Moment bounds for a linear bridge between formally t₂g⁴ and t₂g⁵ ions

The cluster has eight orbitals and 13 electrons, with model parameters in eV:
- ions A and B: orbitals xz, yz and xy at ε = −15.5, with xy raised by 0.5; U = 5, J = 0.8
- ligand L: orbitals x and y at ε = 0; no interaction
Each atom has Σ εᵢnᵢ + U Σ nᵢ↑nᵢ↓, plus Kanamori's (U − 5J/2)nᵢnⱼ − 2J Sᵢ·Sⱼ + J(c†ᵢ↑c†ᵢ↓cⱼ↓cⱼ↑ + h.c.) for each pair of its orbitals. The hopping −t Σσ (c†ᵢσ cⱼσ + h.c.) has t = 0.9 for A(xz)–L(x), A(yz)–L(y), B(xz)–L(x) and B(yz)–L(y).

E(S) is this finite model's lowest energy with total spin S, measured from −86 eV, the rounded minimum without hopping. Do high-degree operators on single atoms or bilinears between atoms give the better lower bound?

Bounds are rounded outwards (lower ones down, upper ones up, after a tiny safety margin that can shift even round values). Gaps and percentages come from the printed numbers, and those marked ≤ are rounded up.

Writing n(s) for n electrons with spin s, the interacting atoms have these lowest energies at and near their fillings:
- A and B: 4(0) at −40.546; 4(1) at −41.9; 5(1/2) at −43; 6(0) at −41

Without hopping, a lowest state has 5(1/2) on A, 3(1/2) on L and 5(1/2) on B, at −43 − 43. With it, numerical eigenvectors give E(1/2) ≤ −1.3763 and E(3/2) ≤ −1.1207. For certified lower bounds we minimize ⟨H⟩ over symmetric moments that make ⟨X†Y⟩ positive semidefinite for X and Y in one list for the whole cluster, in a state annihilated by Σnᵢ − 13, by the total Sᶻ − S and S⁺, and by operators that lead to an impossible sector. The list always has 1, c, c† and the bilinears within each atom.

One route adds the bilinears between atoms, which gives the D, Q and G conditions. The other makes each interacting atom's density matrix positive, and adds the spin-½ parts of its cubic operators c†cc and quintic ones c†c†ccc, with adjoints, in which just one orbital, a hopping one, appears an odd number of times. For example, with A's orbitals numbered in order, the commutator of c₁↑ with that atom's energy is −15.5c₁↑ + 5n₁↓c₁↑ + 2.6n₂↑c₁↑ + 3.4n₂↓c₁↑ − 0.8S⁻₂c₁↓ + 0.8c†₁↓c₂↓c₂↑ + 2.6n₃↑c₁↑ + 3.4n₃↓c₁↑ − 0.8S⁻₃c₁↓ + 0.8c†₁↓c₃↓c₃↑. Spin dressing adds Sᶻc↑ + S⁻c↓, with an ion's spin and another atom's hopping electron.

constraints | moments for each S | seconds | E(1/2) ≥ | E(3/2) ≥ | gap/|E(1/2)|
atomic density matrices | 132, 132 | 0.2 | −2.601 | −2.046 | 89%
those + cubic | 216, 216 | 0.7 | −1.884 | −1.301 | 37%
those + cubic + quintic | 938, 938 | 21 | −1.816 | −1.261 | 32%
DQG | 208, 208 | 0.6 | −1.4130 | −1.1258 | 2.7%
DQG + atomic density matrices | 246, 246 | 2.0 | −1.4130 | −1.1258 | 2.7%
both routes | 1024, 1024 | 30 | −1.4129 | −1.1258 | 2.7%
both + spin dressing | 1209, 1209 | 49 | −1.4129 | −1.1258 | 2.7%

For the doublet, which hopping takes down to −1.38 eV, the atomic route leaves 12 times the gap that DQG does. The trial states put the quartet 255.6 meV above the doublet, and the table proves at least 250.5 meV. These are some uncertified optimal moments for S = 1/2, each rounded on its own, where a hop is Σσ (c†c + h.c.).

mean of | first row | with cubic | DQG | last row | trial state, symmetrized
electrons in A(xz) | 1.500 | 1.575 | 1.563 | 1.563 | 1.570
electrons in A(xy) | 2.000 | 1.903 | 1.999 | 1.999 | 1.999
electrons in L(x) | 1.500 | 1.447 | 1.375 | 1.375 | 1.360
spin squared on A | 0.750 | 0.720 | 0.663 | 0.663 | 0.642
hop A(xz)–L(x) | 1.000 | 0.901 | 0.933 | 0.933 | 0.938
spin product of A and B | −0.250 | −0.218 | −0.240 | −0.240 | −0.231

Scaling every hopping changes the comparison as follows.

S | factor | E(S) ≤ | with cubic | gap | DQG | gap
1/2 | 0.25 | −0.07381 | −0.1481 | 101% | −0.07431 | 0.68%
1/2 | 0.5 | −0.2579 | −0.541 | 110% | −0.2597 | 0.70%
1/2 | 2 | −4.9376 | −5.357 | 8.5% | −4.9612 | 0.48%
1/2 | 4 | −12.4014 | −12.718 | 2.6% | −12.4141 | 0.10%
3/2 | 0.25 | −0.085413 | −0.1214 | 42% | −0.085415 | ≤0.01%
3/2 | 0.5 | −0.29113 | −0.423 | 45% | −0.29114 | ≤0.01%
3/2 | 2 | −3.4425 | −3.671 | 6.6% | −3.4548 | 0.36%
3/2 | 4 | −8.3517 | −8.708 | 4.3% | −8.3621 | 0.12%